Confining the equilibrium size of ¹A₁ in two electrons on four charges 3/4 (right-angled pyramid)

Two electrons move in the continuum around fixed point charges: X(2), X(3) and X(4) are each a distance R from X(1), in three perpendicular directions. In atomic units Ĥ = h₁ + h₂ + 1/r₁₂ + C/R, with h = −∇²/2 − (3/4)/r_X(1) − (3/4)/r_X(2) − (3/4)/r_X(3) − (3/4)/r_X(4). Here C/R is the centres' exact repulsion, so C is 3·(9/16)/1 + 3·(9/16)/1.414 ≈ 2.881. The point group is C3v, with X(1) at (0, 0, −0.43)R, X(2) at (0.82, 0, 0.14)R, X(3) at (−0.41, 0.71, 0.14)R and X(4) at (−0.41, −0.71, 0.14)R. E(R) is the lowest level in ¹A₁ (totally symmetric). Where is its minimum, with the shape held fixed?

Bounds are rounded outwards (lower ones down, upper ones up), C is rounded down in the bound for small R, and each chord's constant term comes from its rounded slope. Gaps and percentages come from the printed numbers, and the gaps are rounded up.

At each size, h is replaced by certified lower bounds on its levels, and 1/r₁₂ by the smaller (Q r₁₂ Q)⁻¹ on a set Q of orbital pairs. That is Bazley's lower bound on E, and it also gives a ρ below the next level. A normalized ψ of K correlated Gaussians gives the upper bound λ, with residual r = (Ĥ − λ)ψ. For a shift c that makes Ĥ + c positive, (Ĥ − E)(Ĥ − ρ)/(Ĥ + c) ≥ 0. This weighted form of Temple's inequality puts E within the gap μ(ρ + c)/(ρ − λ) of λ, for a certified μ ≥ ⟨r|(Ĥ + c)⁻¹|r⟩, rounded up far enough to cover the rounding of λ. An uncertified scan with a small basis locates the well and guides the choice of sizes. At R = 1.73, where ρ = −0.338 and c = 2.815:

K | λ | weighted gap
8 | −0.9167 | 0.00647·2.477/0.5787 ≤ 0.0277
16 | −0.91911 | 0.00115·2.477/0.58111 ≤ 0.00491
32 | −0.919497 | 0.000178·2.477/0.581497 ≤ 0.000759
64 | −0.9195566 | 1.81×10⁻⁵·2.477/0.5815566 ≤ 0.0000771
128 | −0.91956241 | 2.20×10⁻⁶·2.477/0.58156241 ≤ 0.00000938

The well's lowest upper bound is U = −0.91956241, at R = 1.73. Other sizes, each with its own c, can do with fewer Gaussians where they lie well above that:

R | Bazley | ρ | K | λ | weighted gap | best lower bound L | seconds
1 | −0.7415 | 0.217 | 16 | −0.70801 | 0.00102·3.837/0.92501 ≤ 0.00424 | −0.71225 | 7.7
1.55 | −0.9395 | −0.271 | 64 | −0.9134457 | 1.87×10⁻⁵·2.771/0.6424457 ≤ 0.0000807 | −0.9135264 | 21
1.69 | −0.9427 | −0.325 | 128 | −0.9193306 | 2.25×10⁻⁶·2.671/0.5943306 ≤ 0.0000102 | −0.9193408 | 60
1.717 | −0.9426 | −0.335 | 128 | −0.91954648 | 2.22×10⁻⁶·2.488/0.58454648 ≤ 0.00000945 | −0.91955593 | 50
1.73 | −0.9422 | −0.338 | 128 | −0.91956241 | 2.20×10⁻⁶·2.477/0.58156241 ≤ 0.00000938 | −0.91957179 | 56
1.738 | −0.9421 | −0.341 | 128 | −0.91954515 | 2.06×10⁻⁶·2.462/0.57854515 ≤ 0.00000877 | −0.91955392 | 57
1.77 | −0.9412 | −0.351 | 128 | −0.91927986 | 2.25×10⁻⁶·2.442/0.56827986 ≤ 0.00000967 | −0.91928953 | 57
1.93 | −0.9327 | −0.391 | 64 | −0.9140628 | 1.98×10⁻⁵·2.297/0.5230628 ≤ 0.0000870 | −0.9141498 | 23
2.8 | −0.8504 | −0.495 | 16 | −0.83958 | 0.00170·1.647/0.34458 ≤ 0.00813 | −0.84771 | 8.6
6 | −0.6374 | −0.556 | 8 | −0.6305 | 0.0111·1.554/0.0745 ≤ 0.2316 | −0.6374 | 6.5
13 | −0.5775 | −0.567 | 8 | −0.565 | no bound | −0.5775 | 16

Scaling lengths by R turns R²Ĥ into a kinetic energy plus R times a fixed potential, so R²E is concave and lies above its chords. Between sizes a and b, R²(E − U) is therefore at least its own chord less |U|(R − a)(b − R). Give each size with L > U the reach w = R√((L − U)/|U|), rounded down. By Cauchy–Schwarz, E stays above U between two sizes whose reaches add up to more than the step between them:

R | L − U | w | w + next w, against the step
1 | 0.20731241 | 0.474 | 0.599 > 0.55
1.55 | 0.00603601 | 0.125 | 0.1512 > 0.14
1.69 | 0.00022161 | 0.0262 | 0.03075 > 0.027
1.717 | 0.00000648 | 0.00455 | —
1.73 | −0.00000938 | no reach | —
1.738 | 0.00000849 | 0.00528 | 0.03568 > 0.032
1.77 | 0.00027288 | 0.0304 | 0.1784 > 0.16
1.93 | 0.00541261 | 0.148 | 0.93 > 0.87
2.8 | 0.07185241 | 0.782 | 4.102 > 3.2
6 | 0.28216241 | 3.32 | 11.24 > 7
13 | 0.34206241 | 7.92 | —

For small R, uniting the centres and dropping the electrons' repulsion (1s², charge 3) gives E ≥ −9 + 2.8807/R, which is at least 0.60 up to R = 0.3. Its reach there is 0.385, and 0.859 > 0.7 joins it to R = 1. For large R, the lowest level of h is above −0.4549 at R = 13 and never falls on stretching (Lieb and Simon), so from there on E ≥ −0.9098 > U. Over all R, then, E is lowest between R = 1.717 and 1.738 (±0.61%). The chords there, rounded down to R²E ≥ 2.73772747 − 3.17336063R and 2.75324035 − 3.18232761R, keep E above −0.9195782 and −0.9195719, so that minimum is in [−0.9195782, −0.91956241]. The minimum is between 0.35706241 and 0.3570782 below separated centres with one 1s electron on a charge 3/4 and one 1s electron on another charge 3/4 (−9/32 − 9/32 = −0.5625), a depth known to ±0.0022%. Other ways of breaking up, or of changing shape, may lie lower. Bazley's bounds alone first exceed U at R = 1 and 2.8, going outwards.